A Delsarte–Yudin test of a set of 3 × 9 product states as a ground state of 1/r² on ℂP⁵

N = 27 pure states of a system with 6 levels act as classical particles. Unit vectors x and y have the distance r = √(1 − |⟨x,y⟩|²). The energy E sums 1/r² over all 351 pairs, and E₀ is its minimum. The candidate is the products of one each of a qubit's 3 trine states and a qutrit's 9 equiangular (Hesse) states.

Bounds are rounded outwards (lower ones down, upper ones up). Unlike other decimals, differences from a bound (also as percentages) use its printed value.

Squared overlaps multiply. Within the factors they are 1 (×1), 1/4 (×2); 1 (×1), 1/4 (×8).

With t = |⟨x,y⟩|², a pair has f(t) = 1/(1 − t). The zonal polynomials of ℂP⁵ are P₁ = (6t − 1)/5, P₂ = (28t² − 14t + 1)/15, P₃ = (120t³ − 108t² + 24t − 1)/35, … Decimals are calculated from unrounded values, and then rounded.
t | partners n | f | P₁ | P₂ | P₃
1/16 | 16 | 16/15 | −1/8 | 1/64 | 11/3584
1/4 | 10 | 4/3 | 1/10 | −1/20 | 1/280
So E/N = ½ Σ n f = 76/5. The candidate's structure factors S_k = 1 + Σ n P_k are S₁ = 0, S₂ = 3/4, S₃ = 243/224, so it's a 1-design. Any configuration's S_k are sums of squares, and for h = Σ c_k P_k,
2E/N = 27c₀ − h(1) + Σ n (f − h) + Σ_(k≥1) c_k S_k.
A bound needs h ≤ f and c₁, c₂, … ≥ 0.

Interpolating f at its own 1/16, 1/16, 1/4, 1/4 gives Newton coefficients 16/15, 256/225, 1024/675, 4096/2025, and h = 704/567 + (1928/1215) P₁ + (2176/1575) P₂ + (3584/6075) P₃. It proves E₀/N ≥ 14.361, and misses the candidate by (c₂S₂ + c₃S₃)/2 ≈ 0.84.

With S₁ = 0 the 26 partners have the mean t = 7/52, so Jensen's inequality suggests a tangent there. At t = 7/52, f = 52/45 and f′ = 2704/2025, so the tangent is h = 1456/1215 + (1352/1215) P₁. The slack f − h = (2704/2025)(t − 7/52)²/(1 − t) is nonnegative on [0, 1). Hence E₀/N ≥ (27c₀ − h(1))/2 = (27 × 1456/1215 − 104/45)/2, and
15.022 ≤ E₀/N ≤ 15.200.

These bounds differ by 0.178, which is 17% of the 1.05 saved over random positions. Of the slack, 33.3% comes from t = 1/16 and 66.7% from t = 1/4. The candidate is not a ground state: numerical descent reaches a verified E/N ≤ 15.029, which is below the candidate's E/N by 0.171, or 96% of the gap. So 15.022 ≤ E₀/N ≤ 15.029.